Casimir bounds for Fe₁₃ as a polyhedron of 12 triangles, 3 quadrilaterals and 1 hexagon

Sites 1…8, 10, 11, 12, 13 are Fe³⁺ (s = 5/2); site 9 is Fe²⁺ (s = 2). H = Σ J Sᵢ·Sⱼ over 27 bonds (model values, cm⁻¹):
J = 40 on the path 1–2–…–8, 1–3, 1–10, 1–11, 2–4, 3–5, 5–7, 6–8, 7–12, 8–12, 10–11, 10–13, 11–12, 11–13, 12–13
J = 10 on 2–9, 4–9, 6–9, 8–9, 9–10, 9–13
Bound E₀, the lowest of its 1.1×10¹⁰ energies, by splitting H into solvable pieces.

Bounds, including those in the coupled state's steps, are rounded outwards (lower ones down, upper ones up). Gaps, the slack and its shares come from the printed numbers.

If H is a sum of pieces, E₀ is at least the sum of their lowest eigenvalues. S(A) sums the spins on the sites A, so S(A)² = Σ s(s+1) + 2Σ Sᵢ·Sⱼ. Two such spins of sizes a and b, coupled to c (written a ⊗ b → c), have S(A)·S(B) = [c(c+1) − a(a+1) − b(b+1)]/2. Images are under the 6 symmetries generated by (2 10)(3 11)(4 13)(5 12)(6 8) and (1 5)(2 4)(6 10)(7 11)(8 13).

Minimizing each bond, E₀ ≥ −21×40×(5/2)×(5/2 + 1) − 6×10×2×(5/2 + 1) = −7770. That would need S₉·S(2,4,6,8,10,13) = −6×7 = −42, below its minimum −32.

A star is a site with some of its neighbours. A linear program shares the couplings among stars:
  20 S₁·S(2,3,10,11) ≥ −20×(5/2)×(10 + 1) = −550; likewise S₅·S(3,4,6,7) and S₁₂·S(7,8,11,13)
  10 S₂·S(1,3,4,9) ≥ −10×(5/2)×(19/2 + 1) = −262.5 [6 images]
  20 S₃·S(1,2,4,5) ≥ −20×(5/2)×(10 + 1) = −550; likewise S₇·S(5,6,8,12) and S₁₁·S(1,10,12,13)
  10 S₂·S(1,3,4) ≥ −10×(5/2)×(15/2 + 1) = −212.5 [6 images]
Pairs in several pieces get their full J: 20 + 2×10 = 40 on 1–2, 2–3; 2×20 = 40 on 1–3; 4×10 = 40 on 2–4 (and pairs equivalent by symmetry). So E₀ ≥ −3×550 − 6×262.5 − 3×550 − 6×212.5 = −6150. No weights do better: ⟨Sᵢ·Sⱼ⟩ = −6.25 on 1–2, 2–3; −7.5 on 1–3; −8.75 on 2–4; −5 on 2–9 (and images) obeys all such inequalities at this energy. But it makes S(2,3,4)² = 26.25 + 2×(−2×6.25 − 8.75) = −16.25, below its minimum 0.75.

Adding triangles:
  20 S(1,2,3)² ≥ 20×(1/2)×(3/2) = 15; likewise S(1,10,11)², S(3,4,5)², S(5,6,7)², S(7,8,12)² and S(11,12,13)²
  5 S(2,4,9)² ≥ 0; likewise S(6,8,9)² and S(9,10,13)²
  30 S₂·S₄ ≥ −30×(5/2)×(5/2 + 1) = −262.5; likewise S₆·S₈ and S₁₀·S₁₃
Pairs in several pieces get their full J: 30 + 10 = 40 on 2–4 (and pairs equivalent by symmetry). Subtract the squares' s(s+1) terms, 390×8.75 + 15×6 = 3502.5. So E₀ ≥ 6×15 − 3×262.5 − 3502.5 = −4200. Bicliques such as S(1,4)·S(2,3) gain nothing.

S(A)², S(B)² and S(A)·S(B) commute, so mixed pieces are solvable too, bonded or not:
  37 S₁·S(2,3,10,11) + 6.6 S(2,3,10,11)² is least at 5/2 ⊗ 7 → 9/2: 37×(−20) + 6.6×56 = −370.4 [3 images]
  −6.6 S(2,3)·S(9,10,11) + 2.75 S(2,3)² + 2.75 S(9,10,11)² is least at 5 ⊗ 6 → 11: −6.6×30 + 2.75×30 + 2.75×42 = 0 [6 images]
  3 S₂·S(1,3,4) + 0.85 S(1,3,4)² is least at 5/2 ⊗ 7/2 → 1: 3×(−11.25) + 0.85×15.75 = −20.3625 [6 images]
  11.1 S(2,4)·S(3,9) + 17 S(2,4)² + 1.1 S(3,9)² is least at 1 ⊗ 9/2 → 7/2: 11.1×(−5.5) + 17×2 + 1.1×24.75 = 0.175 [3 images]
  1.3 S₁·S₃ ≥ −1.3×(5/2)×(5/2 + 1) = −11.375; likewise S₁·S₁₁, S₃·S₅, S₅·S₇, S₇·S₁₂ and S₁₁·S₁₂
  −1.7 S₁·S₄ ≥ −1.7×(5/2)×(5/2) = −10.625; likewise S₁·S₁₃, S₂·S₅, S₅·S₈, S₆·S₁₂ and S₁₀·S₁₂
Pairs in several pieces get their full J: 37 + 3 = 40 on 1–2; 37 + 1.7 + 1.3 = 40 on 1–3; 1.7 − 1.7 = 0 on 1–4; 13.2 + 11.1 + 2×5.5 + 3 + 1.7 = 40 on 2–3; 34 + 2×3 = 40 on 2–4; 11.1 + 5.5 − 6.6 = 10 on 2–9; 13.2 − 2×6.6 = 0 on 2–10, 2–11, 3–7; 2×5.5 + 2.2 − 2×6.6 = 0 on 3–9 (and pairs equivalent by symmetry). Subtract the squares' s(s+1) terms, 265.8×8.75 + 19.8×6 = 2444.55. So E₀ ≥ −3×370.4 − 6×20.3625 + 3×0.175 − 6×11.375 − 6×10.625 − 2444.55 = −3809.4.

Any state's mean energy bounds E₀ from above. A collinear state with 2, 3, 6, 7, 10, 11 down frustrates 2–3, 4–5, 4–9, 6–7, 8–9, 8–12, 9–13, 10–11, 12–13 and gives −15×250 − 3×50 + 3×50 + 6×250 = −2250. In a coupled state Sᵢ acts as gᵢS(A) (projection theorem), with g = 1 at first. Joining A to B adds the energy K times the product S(A)·S(B), where K = Σ J gᵢgⱼ over the bonds between them:
  Align S(1,4) to 5: g = 1/2.
  Align S(5,8) to 5: g = 1/2.
  Align S(6,12) to 5: g = 1/2.
  Align S(9,10) to 9/2: g = 4/9 for s = 2 and 5/9 for s = 5/2, inner bonds 10×5 = 50.
  S(5,8) with S₇, 5 ⊗ 5/2 → 11/2: product (35.75 − 30 − 8.75)/2 = −1.5, K = 2×40×(1/2) = 40, energy −60; g scales by (30 − 1.5)/35.75 = 114/143 and 29/143.
  S(9,10) with S₁₃, 9/2 ⊗ 5/2 → 2: product (6 − 24.75 − 8.75)/2 = −13.75, K = 10×(4/9) + 40×(5/9) = 80/3, energy −1100/3; g scales by (24.75 − 13.75)/6 = 11/6 and −5/6.
  S(5,7,8) with S₁₁, 11/2 ⊗ 5/2 → 8: product (72 − 35.75 − 8.75)/2 = 13.75, K = 0, energy 0; g scales by (35.75 + 13.75)/72 = 11/16 and 5/16.
  S(5,7,8,11) with S(6,12), 8 ⊗ 5 → 3: product (12 − 72 − 30)/2 = −45, K = 3×40×(57/208)×(1/2) + 2×40×(29/208)×(1/2) + 40×(5/16)×(1/2) = 735/26, energy −33075/26; g scales by (72 − 45)/12 = 9/4 and −5/4.
  S₃ with S(9,10,13), 5/2 ⊗ 2 → 9/2: product (24.75 − 8.75 − 6)/2 = 5, K = 0, energy 0; g scales by (8.75 + 5)/24.75 = 5/9 and 4/9.
  S₂ with S(5,6,7,8,11,12), 5/2 ⊗ 3 → 11/2: product (35.75 − 8.75 − 12)/2 = 7.5, K = 0, energy 0; g scales by (8.75 + 7.5)/35.75 = 5/11 and 6/11.
  S(2,5,6,7,8,11,12) with S(3,9,10,13), 11/2 ⊗ 9/2 → 6: product (42 − 35.75 − 24.75)/2 = −9.25, K > 25.517, energy < −236.03; g scales by (35.75 − 9.25)/42 = 53/84 and 31/84.
  S(1,4) with S(2,3,5…13), 5 ⊗ 6 → 1: product (2 − 30 − 42)/2 = −35, K > 32.7660, energy < −1146.81.
So E₀ ≤ 50 − 60 − 1100/3 − 33075/26 − 236.03 − 1146.81 < −3031.6, with S = 1.

method | certified E₀ | relative gap to −3411.8
27 bonds | ≥ −7770.0 | 128%
+ 189 stars | ≥ −6150.0 | 80%
+ 12 triangles | ≥ −4200.0 | 23%
+ 12 bicliques | ≥ −4200.0 | 23%
30 pieces as above | ≥ −3809.4 | 12%
best mixed pieces found on pairs, ≤ 6 connected sites, stars or bicliques (0.2 s) | ≥ −3779.0 | 11%
SDP, ⟨O†O⟩ ≥ 0 for O linear in the spins (17 moments, <0.1 s) | ≥ −4119.9 | 21%
SDP, O quadratic (566 moments, 0.5 s) | ≥ −3507.7 | 2.8%
collinear | ≤ −2250.0 | 34%
coupled | ≤ −3031.6 | 11%
matrix-product state (80 multiplets kept, S = 2, 8 s) | ≤ −3411.8 | 0

Uncertified ⟨Sᵢ·Sⱼ⟩, averaged over images, in the matrix-product state (coupled state in brackets): −4.36 (−4.19) on 1–2, −4.72 (−3.41) on 1–3, −1.38 (−1.68) on 2–3, −7.11 (−6.27) on 2–4, −0.80 (−0.83) on 2–9. The last split's slack, −3411.8 + 3809.4 = 397.6, divides among its pieces by how far their means in that state (from unrounded correlations) exceed their minima:
piece | mean | minimum | share with images
−6.6 S(2,3)·S(9,10,11) + 2.75 S(2,3)² + 2.75 S(9,10,11)² | 33.6 | 0 | 51%
11.1 S(2,4)·S(3,9) + 17 S(2,4)² + 1.1 S(3,9)² | 31 | 0.175 | 23%
37 S₁·S(2,3,10,11) + 6.6 S(2,3,10,11)² | −355.3 | −370.4 | 11%
1.3 S₁·S₃ | −6.1 | −11.375 | 8%
−1.7 S₁·S₄ | −8.3 | −10.625 | 4%
3 S₂·S(1,3,4) + 0.85 S(1,3,4)² | −18.3 | −20.3625 | 3%